The 5gδ level of OB¹²⁺ at R = 0.8 bohr

An electron in ℝ³ has H = −½Δ − 8/r_A − 5/r_B in atomic units, with A and B fixed 0.8 apart. In ξ = (r_A+r_B)/0.8 and η = (r_B−r_A)/0.8, 5gδ has axial angular momentum m = 2, no node in ξ and 2 nodes in η. We enclose the 5gδ eigenvalue E.

Bounds are rounded outwards (lower ones down, upper ones up). Gaps and percentages come from the printed numbers, unless stated otherwise.

At R = 0 the level is the 5g state of charge 13, at −169/50. 3dδ, 4fδ and 5gδ never cross, so at large R they end at −32/9 (n = 3 on A), −2 (n = 4 on A) and −25/18 (n = 3 on B), 5gδ with parabolic numbers n₁ = 0, n₂ = 0. The united-atom series −169/50 − (5408/86625)R² estimates −3.4200, without proof.

With E = −(25/8)p², 2r_Ar_B(H−E) splits into
X = −∂(ξ²−1)∂ + 4/(ξ²−1) + p²(ξ²−1) − 10.4ξ on ξ > 1 and Y = −∂(1−η²)∂ + 4/(1−η²) + p²(1−η²) − 2.4η on |η| < 1.
Let α be X's lowest eigenvalue, and β Y's third. Both grow with p, and they cancel at the p of 5gδ. So any p and λ with α ≥ λ ≥ −β prove E ≥ −(25/8)p², and the reverse inequalities prove the reverse.

For a lower bound take p = 1.05 and λ = −20.6, and put ν = 10.4/2p = 104/21 and x = 2.1(ξ−1). Expand in Laguerre functions, f = x e^(−x/2) Σ cₖLₖ⁽²⁾(x), whose squared norms go as the binomials C(k+2,2). X is the diagonal 4.2(k+3/2) − ν(ν−1) − 10.4, plus D†D with D = x d/dx + x/2 − 83/21, minus 4.2/(x+4.2). D†D is a sum of squares that link neighbouring k. The last term is −1 plus more squares, since f²x/(x+4.2) is the minimum of (f−d)² + xd²/4.2 over a second series d with coefficients dₖ. Dropping the squares that reach k ≥ 3 can only lower X + 20.6. It leaves a diagonal tail ≥ 8.52 and this form, exact in the proof and rounded here:
−4.074c₀² + 0.3789c₁² + 25.96c₂² + (2.952c₀ + 3c₁)² + 3(1.952c₁ + 4c₂)² + (c₀ − d₀)² + 3(c₁ − d₁)² + 6(c₂ − d₂)² + 0.7143(d₀ − d₁)² + 2.857(d₁ − d₂)².
Gaussian elimination, here and below on the exact form, gives the pivots 1.71 (d₀), 5.06 (c₀), 6.24 (d₁), 7.48 (c₁), 7.40 (d₂), 5.59 (c₂). Each negative one counts an eigenvalue under λ, and with no negative pivot, α ≥ −20.6.

On series Σ (2l+1)uₗPₗ⁽²⁾(η) of associated Legendre functions, Y − 20.6 has the form Σ C(l+2,4)[(2l+1)(l²+l−23)uₗ² + 2.4(l+3)(uₗ−uₗ₊₁)² + 1.1025(l+3)(l+4)(uₗ−uₗ₊₂)²/(2l+3)]. Dropping the squares that reach l ≥ 8 leaves a tail ≥ 49 and this symmetric 6×6 band matrix:
l | diagonal | to l+1 | to l+2 | pivot
2 | −68.28 | −12 | −4.725 | −68.3
3 | −275.3 | −72 | −25.73 | −273
4 | 7.916 | −252 | −84.19 | 26.8
5 | 3858 | −672 | −213.7 | 1614
6 | 19558 | −1512 | – | 18004
7 | 64096 | – | – | 63906
With 2 negative pivots, β ≥ 20.6 and E ≥ −(25/8)(1.05)² ≥ −3.446.

For an upper bound keep every square, but set the coefficients with k ≥ 3 or l ≥ 8 to zero, which can only raise α and β. At p = 1.04, λ = −20.8 and ν = 5, X + 20.8 gives
−4.36c₀² − 0.6c₁² + 23.76c₂² + (3c₀ + 3c₁)² + 3(2c₁ + 4c₂)² + 6c₂² + (c₀ − d₀)² + 3(c₁ − d₁)² + 6(c₂ − d₂)² + 0.7212(d₀ − d₁)² + 2.885(d₁ − d₂)² + 7.212d₂²,
which is about −0.26 at (d₀, c₀, d₁, c₁, d₂, c₂) = (2, 5, −1, −3, 0, 1), so α < −20.8. Y − 20.8 gives Σ C(l+2,4)[(2l+1)(l²+l−23.2)uₗ² + 2.4(l+3)(uₗ−uₗ₊₁)² + 1.0816(l+3)(l+4)(uₗ−uₗ₊₂)²/(2l+3)]:
l | diagonal | to l+1 | to l+2 | pivot
2 | −69.36 | −12 | −4.635 | −69.4
3 | −282.8 | −72 | −25.24 | −281
4 | −20.77 | −252 | −82.59 | −2.40
5 | 3777 | −672 | −209.7 | 28912
6 | 19829 | −1512 | – | 20578
7 | 67619 | – | – | 67515
With 3 negative pivots, β < 20.8 and E < −3.380.

Keeping N Laguerre and L Legendre terms, and tuning p, gives these bounds on E. The spreads are the distances between the two bounds on α, and on β, at the true p.
N | L | α spread | β spread | lower | upper | gap/(−E) | time
0 | 0 | – | – | −4.75 | none | – | 5 ms
2 | 4 | 2 | 0.6 | −3.66 | −3.22 | 13% | 7 ms
3 | 6 | 0.08 | 0.0001 | −3.422 | −3.408 | 0.41% | 7 ms
4 | 6 | 1×10⁻⁶ | 0.0001 | −3.415966 | −3.415944 | 0.00064% | 8 ms
4 | 8 | 1×10⁻⁶ | 5×10⁻⁹ | −3.41594440 | −3.41594417 | 6.7×10⁻⁶% | 8 ms
The first row, with no squares, solves 6p + 5.2/p − 27.04/p² = −6.2. With long cuts but one whole group of squares omitted, the bound is −4.00 without D†D (17% too low), −3.83 without 2.4(1−η) (12% too low), −3.53 without p²(1−η²) (3.3% too low) and −3.509 without the differences of the dₖ (2.7% too low). The estimate −3.4200 was 0.12% too low.

Uncertified, the eigenfunctions of X and Y for 5gδ have ⟨ξ⟩ = 4.353, ⟨ξ²⟩ = 20.90, ⟨η⟩ = −0.013 and ⟨η²⟩ = 0.402. So ⟨1/r_A⟩ = (5/2)(4.353 − 0.013)/(20.90 − 0.402) = 0.529, ⟨1/r_B⟩ = (5/2)(4.353 + 0.013)/(20.90 − 0.402) = 0.532. Their unrounded values give ⟨−½Δ⟩ = 3.48 and, by the virial theorem, dE/dR = −0.079.

Changing the number of ξ nodes from 0, cuts that reach a gap of 0.01% before rounding give:
level | ξ, η nodes | p | N | L | E
5gδ | 0, 2 | 1.0 | 4 | 6 | [−3.4160, −3.4159]
6gδ | 1, 2 | 0.87 | 5 | 6 | [−2.3673, −2.3671]
7gδ | 2, 2 | 0.75 | 10 | 6 | [−1.7368, −1.7367]
8gδ | 3, 2 | 0.65 | 17 | 5 | [−1.3285, −1.3283]
9gδ | 4, 2 | 0.58 | 26 | 5 | [−1.0489, −1.0488]
Written as −169/(2(n−δ)²), their midpoints have the quantum defects δ ≈ 0.026, 0.025, 0.025, 0.024 and 0.024.